Cutting a benzenoid C₃₄H₂₀ hydrocarbon of eight rings into fragments: lower bounds in the extended Hubbard model

The molecule is C₃₄H₂₀, with the SMILES c1ccc2cc3c(ccc4ccc5c(ccc6ccc7cc8ccccc8cc7c65)c43)cc2c1. Its 34 carbons, numbered in that order, have one π orbital each, and the 41 bonds are 1–2–…–30, 32–33–34, 1–34, 4–33, 6–31, 7–32, 10–31, 13–30, 14–31, 17–30, 20–29 and 22–27. The Hamiltonian is H = −t Σ hᵢⱼ + U Σ nᵢ↑nᵢ↓ + V Σ (nᵢ − 1)(nⱼ − 1), where hᵢⱼ = Σσ (c†ᵢσ cⱼσ + h.c.) hops along a bond. Here t = 1, U = 3 and V = 0.5 on the bonds, so energies are in units of t.

We bound E₀, the lowest energy of this finite lattice model with 34 π electrons, using interacting pieces of at most six atoms.

Bounds are rounded outwards (lower ones down, upper ones up, after a tiny safety margin that can shift even round values). Gaps and percentages come from the printed numbers.

From above, the best determinant found, which breaks spin symmetry with |n↑ − n↓| up to 0.53, gives −26.550 and a matrix-product state of bond dimension 300 gives E₀ ≤ −29.650, with a hopping energy of −44.2. For a lower bound, put xᵢ = nᵢ − 1 and qᵢ = xᵢ²/2. Since Σxᵢ = 0, the on-site terms equal 3Σqᵢ. If H is cut into pieces, E₀ is at least the sum of their lowest eigenvalues, each taken over all electron numbers N and spins S (Anderson's bound).

Start with the stars (an atom and its neighbours). Each term is shared equally among those of the 34 pieces that contain it. Like pieces share a row.

piece | how many | N, S | energy ≥
−(1/2)(h₁₂ + h₂₃) + q₁ + q₂ + q₃ + (1/4)(x₁x₂ + x₂x₃) | 4 | 3, 1/2 | −1.00001
−(1/2)(h₁,₃₄ + h₃₃,₃₄) + q₁ + q₃₄ + (3/4)q₃₃ + (1/4)(x₁x₃₄ + x₃₃x₃₄) | 12 | 3, 1/2 | −1.03175
−(1/2)(h₃₄ + h₄₅ + h₄,₃₃) + q₃ + q₅ + (3/4)(q₄ + q₃₃) + (1/4)(x₃x₄ + x₄x₅ + x₄x₃₃) | 8 | 4, 1 | −1.34677
−(1/2)(h₄₅ + h₅₆) + (3/4)(q₄ + q₆) + q₅ + (1/4)(x₄x₅ + x₅x₆) | 4 | 3, 1/2 | −1.06256
−(1/2)(h₅₆ + h₆₇ + h₆,₃₁) + q₅ + (3/4)(q₆ + q₇ + q₃₁) + (1/4)(x₅x₆ + x₆x₇ + x₆x₃₁) | 4 | 4, 1 | −1.37232
−(1/2)(h₆,₃₁ + h₁₀,₃₁ + h₁₄,₃₁) + (3/4)(q₆ + q₁₀ + q₁₄ + q₃₁) + (1/4)(x₆x₃₁ + x₁₀x₃₁ + x₁₄x₃₁) | 2 | 4, 1 | −1.39719

So E₀ ≥ −4×1.00001 − 12×1.03175 − 8×1.34677 − 4×1.06256 − 4×1.37232 − 2×1.39719 = −39.68910. The pieces' ground states disagree: ⟨h₁₂,₁₃⟩ is 1.05 in {12, 13, 14, 30} but 1.41 in {11, 12, 13} (the symmetry-averaged trial state has 0.98), and ⟨q₆⟩ is 0.107 in {6, 10, 14, 31} but 0.221 in {5, 6, 7, 31} (the trial state has 0.181). Moving a little of a term to the piece where it contributes the higher energy raises the sum.

The next table tunes the shares, then adds a free-electron piece that spans the whole graph (its minimum is −Σ|one-electron levels|), and then lets overlapping pieces trade terms Sᵢ·Sⱼ, xᵢxⱼ and longer hops that cancel in the sum.

pieces | how many | atoms in each | equal | tuned | free piece | trades | gap/hopping energy | seconds
bonds | 41 | 2 | −68.24 | −68.16 | −44.20 | −44.20 | 33% | 3.1
stars | 34 | 3–4 | −39.69 | −35.07 | −35.02 | −34.93 | 12% | 4.6
connected triples | 62 | 3 | −44.74 | −41.16 | −37.74 | −37.61 | 18% | 12
hexagons | 8 | 6 | −38.33 | −38.11 | −35.51 | −35.17 | 12% | 8.0
connected sets of four | 108 | 4 | −44.72 | −34.74 | −34.68 | −33.28 | 8.2% | 76
bonds with all their neighbours | 41 | 4–6 | −39.39 | −34.10 | −34.04 | −31.94 | 5.2% | 83

For the bonds with all their neighbours, the three steps remove 54%, 1% and 22% of the equal shares' gap. The stars end above the hexagons, although the latter have up to six atoms.

Here is a whole certificate on the hexagons, with the shares from the column “free piece” rounded. Copies are images under the twofold symmetry of H. A piece's slack is its mean in the symmetry-averaged trial state less its bound.

piece | copies | N, S | energy ≥ | slack
−(h₁₂ + h₁,₃₄ + h₂₃) − 0.6(h₃₄ + h₃₃,₃₄) − 0.2h₄,₃₃ + 3(q₁ + q₂ + q₃ + q₃₄) + 1.8(q₄ + q₃₃) + 0.5(x₁x₂ + x₁x₃₄ + x₂x₃ + x₃x₄ + x₄x₃₃ + x₃₃x₃₄) | 2 | 6, 0 | −3.324 | 0.380
−0.5(h₄₅ + h₅₆ + h₇,₃₂ + h₃₂,₃₃) − 0.3h₄,₃₃ − 0.2h₆₇ + 1.2(q₄ + q₃₃) + 3(q₅ + q₃₂) + 2.1q₆ + 1.3q₇ + 0.5(x₄x₅ + x₅x₆ + x₆x₇ + x₇x₃₂ + x₃₂x₃₃) | 2 | 6, 0 | −1.637 | 0.590
−0.3h₆₇ − 0.1h₆,₃₁ − 0.6(h₇₈ + h₉,₁₀) − 0.9h₈₉ − 0.2h₁₀,₃₁ + 0.9q₆ + 1.7q₇ + 3(q₈ + q₉) + 1.6q₁₀ + 1.4q₃₁ + 0.5(x₆x₃₁ + x₇x₈ + x₈x₉ + x₉x₁₀) + 0.3x₁₀x₃₁ | 2 | 6, 0 | −1.838 | 0.566
−0.6(h₁₀,₁₁ + h₁₂,₁₃) − 0.2(h₁₀,₃₁ + h₁₃,₁₄) − 0.9h₁₁,₁₂ − 0.1h₁₄,₃₁ + 1.4q₁₀ + 3(q₁₁ + q₁₂) + 2.4q₁₃ + 0.6q₁₄ + 1.6q₃₁ + 0.5(x₁₀x₁₁ + x₁₁x₁₂ + x₁₂x₁₃ + x₁₄x₃₁) + 0.2x₁₀x₃₁ + 0.25x₁₃x₁₄ | 2 | 6, 0 | −1.727 | 0.537
−0.4(h₃₄ + h₇₈ + h₉,₁₀ + h₁₀,₁₁ + h₁₂,₁₃ + h₁₄,₁₅ + h₁₆,₁₇ + h₁₇,₁₈ + h₁₉,₂₀ + h₂₂,₂₃ + h₂₆,₂₇ + h₃₃,₃₄) − 0.5(h₄₅ + h₄,₃₃ + h₅₆ + h₆₇ + h₇,₃₂ + h₂₀,₂₁ + h₂₀,₂₉ + h₂₁,₂₂ + h₂₂,₂₇ + h₂₇,₂₈ + h₂₈,₂₉ + h₃₂,₃₃) − 0.9(h₆,₃₁ + h₁₃,₃₀ + h₁₄,₃₁ + h₂₉,₃₀) − 0.1(h₈₉ + h₁₁,₁₂ + h₁₅,₁₆ + h₁₈,₁₉) − 0.6(h₁₀,₃₁ + h₁₃,₁₄ + h₁₇,₃₀) | 1 | free | −18.566 | 1.821

So E₀ ≥ −2×3.324 − 2×1.637 − 2×1.838 − 2×1.727 − 18.566 = −35.618. The slacks of all copies add up to 5.967, which is this certificate's gap up to rounding, and 31% of that lies in the free piece. The best entry in the table of all the cuts gives −31.94 ≤ E₀ ≤ −29.650.